Ground-state bootstrap of two coupled Kerr oscillators with two-photon driving

Bosonic modes a and b have, with no cut-off on the number of quanta,
  H = a†²a² − 4a†a + b†²b² − 2b†b − 0.5(b†² + b²) − 0.25(a†²b + b†a²).
Bound its lowest eigenvalue E₀ on both sides.

Bounds, including derived ones, are rounded outwards (lower ones down, upper ones up). Widths, growth factors and percentages come from the printed numbers, and keep two significant digits.

H conserves a†a + 2b†b modulo 4. Means are taken in a ground state, averaged over all phase rotations that fix H and complex conjugation, so they are real. The equations of motion are
  [a, H] = 2a†a² − 0.5a†b − 4a
  [b, H] = 2b†b² − 0.25a² − b† − 2b
Stationarity, ⟨[O, H]⟩ = 0, gives
  O = b²: 4⟨b†b³⟩ − 0.5⟨a²b⟩ − 2⟨b²⟩ − 2⟨b†b⟩ − 1 = 0
  O = b†a²: 4⟨a†b†a³⟩ − 2⟨b†²a²b⟩ + 0.25⟨a†²a²⟩ − ⟨a†b†ab⟩ + ⟨a²b⟩ − 4⟨b†a²⟩ − 0.5⟨b†b⟩ = 0
No operator lowers the ground energy, so ⟨O†[H, O]⟩ ≥ 0:
  O = a: −2⟨a†²a²⟩ + 0.5⟨b†a²⟩ + 4⟨a†a⟩ ≥ 0
  O = a†: 2⟨a†²a²⟩ − 0.5⟨b†a²⟩ − 4 ≥ 0
  O = b: −2⟨b†²b²⟩ + 0.25⟨b†a²⟩ + ⟨b²⟩ + 2⟨b†b⟩ ≥ 0
  O = b†: 2⟨b†²b²⟩ − 0.25⟨b†a²⟩ − ⟨b²⟩ + 2⟨b†b⟩ − 2 ≥ 0
  O = a†a: ⟨b†a²⟩ ≥ 0
  O = a†b: 2⟨a†²b†a²b⟩ − 2⟨a†b†²ab²⟩ + 0.25⟨a†b†a³⟩ − 0.5⟨b†²a²b⟩ + ⟨a†ab²⟩ + 2⟨a†b†ab⟩ − 2⟨b†²b²⟩ + 0.25⟨b†a²⟩ + ⟨b²⟩ − 2⟨b†b⟩ ≥ 0

For a short certificate, H equals −10.8 + Σ v†Gv, where the positive pivots of G's Gaussian elimination show that it is a sum of squares:
  v = (b², b†b, a†a, b†², 1), G = [0.1288, 0.142, 0, 0, −0.46; 0.142, 0.841, 0, −0.142, −1.6864; 0, 0, 0.846, 0, −2.423; 0, −0.142, 0, 0.0302, 0.244; −0.46, −1.6864, −2.423, 0.244, 10.7396], pivots ≈ 0.13, 0.68, 0.85, 7.4×10⁻⁴, 0.12
    v†Gv = 0.846a†²a² + b†²b² − 4a†a − 0.5(b†² + b²) − 2.411b†b + 10.8
  v = (a², b), G = [0.154, −0.25; −0.25, 0.411], pivots ≈ 0.15, 0.0052
    v†Gv = 0.154a†²a² − 0.25(a†²b + b†a²) + 0.411b†b
So E₀ ≥ −10.8. With squares only, the optimum has ⟨(a†a − 2)(a†a − 3)⟩ = −0.12, which no whole number of quanta allows. Imposing the sign of such products, near the mean numbers that diagonalization gives for the Kerr modes and their total, closes 1.4% of its distance from the best upper bound found below.

By themselves, squares O†O with O above degree 2 add nothing, since their leading terms can't cancel. They count in the rows that impose both ⟨O†O⟩ ≥ 0 and ⟨O†[H, O]⟩ ≥ 0, which do not use the products. The table has the least and greatest ⟨H⟩ that the constraints allow, for all O up to a degree, from exactly checked semidefinite duals. The width between them is relative to 1.71, the best upper bound's gain over the best coherent state, whose energy is about −7.621.

constraints | free moments | lower | upper | width | seconds
squares only | 12 | −10.657 | none | — | 0.04
squares and such products | 12 | −10.638 | none | — | 0.09
both, degree 2 | 19 | −10.63 | −2.77 | 4.6 | 0.1
both, degree 3 | 41 | −9.67 | −7.34 | 1.4 | 0.3
both, degree 4 | 72 | −9.45 | −8.82 | 0.37 | 1
both, degree 5 | 117 | −9.3388 | −9.250 | 0.052 | 7
both, degree 6 | 175 | −9.33519693 | −9.321 | 0.0083 | 60

A trial state with 30 oscillator states a mode gives E₀ ≤ −9.33519692. With constraints left out at degree 5, each bound's distance from the opposite end of the best interval, [−9.33519693, −9.33519692], grows by the factor in brackets:

restriction | lower | upper
O above degree 2 only annihilates | −10.43 (×300) | −3.84 (×64)
O above degree 2 has at most one creation operator | −9.73 (×110) | −5.96 (×40)
no O above degree 2 mixes modes | −9.54 (×57) | −8.65 (×8.0)
⟨O†[H, O]⟩ ≥ 0 only to degree 4, stationarity kept | −9.355 (×5.5) | −9.03 (×3.6)
⟨O†O⟩ only to degree 4 | −9.3452 (×2.8) | −9.22 (×1.4)

With ⟨H⟩ at most the trial state's energy, the constraints bound other means, beside uncertified values.

mean of | certified at degree 5 | an optimum with squares only
a†a | [2.46, 2.98] | 2.86
b†b | [1.96, 2.07] | 2.00
a†²a² | [4.3, 6.4] | 5.33
a†b†ab | [4.6, 6.0] | 5.72

The best coherent state, rounded to a = 1.5 and b = 1.3, gives E₀ ≤ −7.613. On the Fock states |1, 3⟩, |3, 0⟩, |3, 2⟩, |3, 4⟩, |5, 1⟩,
  H = [−4, 0, −0.75√2, 0, 0; 0, −6, −0.5√2, 0, 0; −0.75√2, −0.5√2, −8, −√3, −0.5√10; 0, 0, −√3, −2, 0; 0, 0, −0.5√10, 0, −2],
and the vector (0.21, 0.22, 1, 0.24, 0.22) gives E₀ ≤ −9.14. The ratio ⟨a†²a²⟩/⟨a†a⟩² is in [0.48, 1.06], which doesn't decide between bunching and antibunching.